Ising model on the checkerboard lattice: how to share the energy among clusters

The infinite checkerboard lattice consists of the integer points (x, y) with x + y odd, with metric R² = x² + y². Only symmetries that also keep the grid of points with x and y both even count. Each site has a spin σ = ±1, and H = Σ J σᵢσⱼ, counting each pair once, with couplings labelled by symmetry class.

class | R² | example | pairs per site
1 | 2 | (1,0) to (0,1) | 2
2 | 4 | (−1,0) to (1,0) | 1
2′ | 4 | (0,1) to (2,1) | 1
3 | 8 | (−1,0) to (1,2) | 2

Bound the ground-state energy per site, E₀, for (J₁, J₂, J₂′, J₃) = (3, 2, 1, 1), (3, −1, 1, 1) and (8, 4, 5, 4).

With spatial averages C = ⟨σᵢσⱼ⟩, the energy per site is E = 2J₁C₁ + J₂C₂ + J₂′C₂′ + 2J₃C₃. If a cluster's energy ε averages to E over its symmetry images, then E₀ ≥ min ε. Equal shares divide each coefficient by the number of such terms in the cluster. Optimized shares, from a linear program, move weight between terms that are congruent under the lattice's symmetries. Consistent marginals also allow differences of congruent products that are not in H, which average to zero too. Every bound is checked exactly on all states. The clusters need not be nested, and a site's letter also stands for its value.

sites | cluster | terms in C₁, C₂, C₂′, C₃ | states up to symmetry
5 | a (0,−1), b (2,−1), c (1,0), d (0,1), e (2,1) | 4, 2, 2, 2 | 14
8 | a (−1,−2), b (−2,−1), c (0,−1), d (−1,0), e (1,0), f (0,1), g (2,1), k (1,2) | 10, 2, 4, 4 | 76
9 | a (1,−2), b (0,−1), c (2,−1), d (−1,0), e (1,0), f (3,0), g (0,1), k (2,1), l (1,2) | 12, 4, 4, 6 | 168
12 | a (0,−1), b (2,−1), c (−1,0), d (1,0), e (3,0), f (0,1), g (2,1), k (−1,2), l (1,2), m (3,2), o (0,3), p (2,3) | 16, 8, 6, 8 | 570

The 5-site cluster can be checked by hand. The table below lists its states up to symmetry and a flip of all spins, with their sums of the terms in C₁, C₂, C₂′, C₃, and their energies.
For (3, 2, 1, 1), equal shares for (C₁, C₂, C₂′, C₃) are (3/2, 1, 1/2, 1), which gives ε₁ ≥ −3.
For (3, −1, 1, 1), equal shares are (3/2, −1/2, 1/2, 1), which gives ε₂ ≥ −4.
For (8, 4, 5, 4), equal shares are (4, 2, 5/2, 4), which gives ε₃ ≥ −9.

abcde | sums of its terms | 2ε₁ | 2ε₂ | 2ε₃
+++++ | 4, 2, 2, 2 | 22 | 16 | 66
++++− | 2, 0, 0, 0 | 6 | 6 | 16
+++−− | 0, −2, 2, −2 | −6 | 0 | −14
++−++ | −4, 2, 2, 2 | −2 | −8 | 2
++−+− | −2, 0, 0, 0 | −6 | −6 | −16
+−++− | 0, 2, −2, −2 | −2 | −8 | −18
+−+−+ | 0, −2, −2, 2 | −2 | 4 | −2

For (3, 2, 1, 1), take σ = −1 only where 3x + y ≡ 1, 3 mod 8 (8-site cell). Its moments (C₁, C₂, C₂′, C₃) are (−1/2, 0, 0, 0), so E₀ ≤ −3. The table gives a lowest state of each cluster under equal shares, and its lower bounds. Gaps, in brackets, are relative to the ordering energy (a uniformly random configuration’s energy minus this one’s), 3. Consistent marginals gain nothing over optimized shares on these clusters. An entry “same” repeats the bound to its left.

sites | lowest state | equal | optimized
5 | +++−− | −3 | same
8 | +−−+−++− | −33/5 (120%) | −11/3 (22%)
9 | +−−+−+++− | −25/6 (39%) | −3
12 | ++−−−+−+++−− | −10/3 (11%) | −3

So E₀ = −3. On 8 sites equal shares pick +−−+−++−, which, averaged over the cluster's symmetries, gives ⟨ce⟩ = 1 but ⟨ab⟩ = −1, although these are congruent.

For (3, −1, 1, 1), take σ = −1 only where x ≡ 1 mod 2 (2-site cell). Its moments are (−1, 1, 1, 1), so E₀ ≤ −4. Gaps, in brackets, are relative to the ordering energy, 4. Consistent marginals gain nothing over optimized shares on these clusters.

sites | lowest state | equal | optimized
5 | ++−++ | −4 | same
8 | +−+−−+−+ | −26/5 (30%) | −4
9 | ++−−−++−+ | −25/6 (4.2%) | −4
12 | ++−−−+−+++−− | −29/6 (21%) | −4

So E₀ = −4. On 8 sites equal shares pick +−+−−+−+, which gives ⟨ac⟩ = 1 but ⟨ab⟩ = −1.

For (8, 4, 5, 4), take σ = −1 only at (1,0), (3,0), (0,1), (0,3), with periods (4,0), (0,4) (8-site 2×2 cell). Its moments are (0, 1, −1, −1), so E₀ ≤ −9. Gaps, in brackets, are relative to the ordering energy, 9. Consistent marginals gain nothing over optimized shares on these clusters.

sites | lowest state | equal | optimized
5 | +−++− | −9 | same
8 | +−−+−++− | −83/5 (84%) | −11 (22%)
9 | ++−−−++−+ | −11 (22%) | −9
12 | ++−−−+−+++−− | −35/3 (30%) | −9

So E₀ = −9.

The linear programs for the two largest clusters took 0.08 s on 9 sites and 0.2 s on 12 sites.